Free energy of the three-level solid-on-solid model on the square lattice

The infinite square lattice has a site at each integer (x,y). Bonds join sites that differ by (1,0) or (0,1). Each site has a height h = 0 to 2, with steps gᵢⱼ = |hᵢ − hⱼ|, and eᵢ is 1 at either wall (h = 0 or 2) and 0 between them. The Boltzmann weight has a factor (1/2)^gᵢⱼ for each bond and (3/2)^eᵢ for each site. Z sums these weights on a box of N sites with free boundaries. Bound p = lim (ln Z)/N, which is −βf per site.

Bounds are rounded outwards (lower ones down, upper ones up). Gaps and percentages come from the printed numbers.

Give the states 0, 1, 2 independent probabilities (15/16, 9/160, 1/160) on every site. By Gibbs–Bogoliubov, p is at least any state's entropy plus its mean log weight, here 0.2541 + 0.2592 ln(1/2) + (151/160) ln(3/2), so p ≥ 0.4570.

Order the sites by y, then x, and write the weight as a product of one factor W per site, which depends on that site and on a few earlier ones, its shield. Summing over the last site turns its W into a number R(shield), and so on backwards, so each site multiplies Z by between min R and max R. Moving a positive factor from some sites in one W to their translates in another leaves p unchanged, and can make R more even. Site 0 is the origin, and its shield is the first k of 1, 2, … = (−1,0), (0,−1), (1,−1), (2,−1), (3,−1), (−2,0), (4,−1), (−3,0). Shield states are listed up to reflecting the heights.

With nothing moved, only the sites that interact with site 0 matter.
W = (1/2)^(g₀₁ + g₀₂) · (3/2)^e₀, so R(00) = 3/2 + 1/4 + 3/32 = 59/32, R(01) = R(10) = 3/4 + 1/2 + 3/16 = 23/16, R(02) = 2×3/8 + 1/4 = 1, R(11) = 2×3/8 + 1 = 7/4.
Hence 1 ≤ e^p ≤ 59/32, and 0.000 ≤ p ≤ 0.612.

At k = 2, move factors from 1 to 0 and 2 to 0.
W = (1/2)^(g₀₁ + g₀₂) · (3/2)^(−e₀ + e₁ + e₂), so R(00) = 3/2 + 9/16 + 3/32 = 69/32, R(01) = R(10) = 1/2 + 3/4 + 1/8 = 11/8, R(02) = 2×3/8 + 9/16 = 21/16, R(11) = 2×1/6 + 1 = 4/3.
Hence 21/16 ≤ e^p ≤ 69/32, and 0.271 ≤ p ≤ 0.769.

At k = 3, move factors from 2 to 0; 3 to 0; 1,2 to 0,3 and 2,3 to 1,0.
W = (1/2)^(g₀₁ + g₀₂) · (3/2)^e₀ · (10/11)^(e₀ − e₂) · (7/8)^(e₀ − e₃) · (8/11)^(g₀₃ − g₁₂) · (8/9)^(g₀₁ − g₂₃), so R(000) = 1.742, R(001) = 1.402, R(002) = 1.355, R(010) = 1.736, R(011) = 1.326, R(012) = 1.338, R(020) = 0.897 + 0.486 + 0.375 = 1.758, R(021) = 1.429, R(022) = 0.375 + 0.384 + 0.560 = 1.319, R(100) = 1.666, R(101) = 1.671, R(102) = 1.699, R(110) = 1.456, R(111) = 1.386.
Hence, rounding outwards, 1.319 ≤ e^p ≤ 1.759, and 0.276 ≤ p ≤ 0.565.

At k = 4, move factors from 1,2 to 0,3; 1,3 to 0,4 and 2,3 to 1,0.
W = (1/2)^(g₀₁ + g₀₂) · (3/2)^e₀ · (3/4)^(g₀₃ − g₁₂) · (9/10)^(g₀₄ − g₁₃) · (10/11)^(g₀₁ − g₂₃). The 41 sums run from R(0220) = 0.463 + 0.337 + 0.551 = 1.351 to R(0000) = 1.5000 + 0.1534 + 0.0353 ≈ 1.689.
Hence, rounding outwards, 1.350 ≤ e^p ≤ 1.689, and 0.300 ≤ p ≤ 0.525.

Next, arbitrary moved factors are optimized for each side separately, the lower one by a local search. The upper bound is then the Markov entropy decomposition, which replaces the entropy per site by that of a site given its shield. Gaps are relative to Δ = p − 0.1367, the gain over uniformly random states, which is 0.339 at the midpoint of the best bounds.
k | shield states | p ≥ | p ≤ | gap/Δ | time
2 | 5 | 0.467 | 0.600 | 39% | 0.2 s
3 | 14 | 0.471 | 0.522 | 15% | 0.2 s
4 | 41 | 0.472 | 0.495 | 6.8% | 0.3 s
5 | 122 | 0.472 | 0.492 | 5.9% | 0.5 s
6 | 365 | 0.472 | 0.484 | 3.5% | 0.9 s
7 | 1,094 | 0.4724 | 0.4812 | 2.6% | 3 s
8 | 3,281 | 0.4724 | 0.4788 | 1.9% | 27 s

Adding (1,−1) at k = 3 divides the gap by 2.6, while adding (3,−1) at k = 5 removes 13% of it. The table's best lower bound uses factors that break the symmetry as the product state does. The symmetric ones found give only 0.408. The Bethe approximation, 0.4712, lies 0.35% of Δ below the best lower bound. At k = 6, the upper bound is 0.612 with nothing moved, 0.600 with one-site factors, 0.488 with pairs and 0.484 with triples, as with all factors.

The local distribution that attains the k = 8 upper bound has, uncertified, ⟨gᵢⱼ⟩ = 0.217 and ⟨eᵢ⟩ = 0.876, against 0.130 and 0.944 in the product state. With the weight (3/2)^(eᵢ) changed to w^(eᵢ), w = 6/5 gives p ≤ 0.2999 and w = 15/8 gives p ≤ 0.6814. As p is convex in ln w, with slope ⟨eᵢ⟩, chords to p ≥ 0.4724 prove 0.77 ≤ ⟨eᵢ⟩ ≤ 0.94, averaged over sites.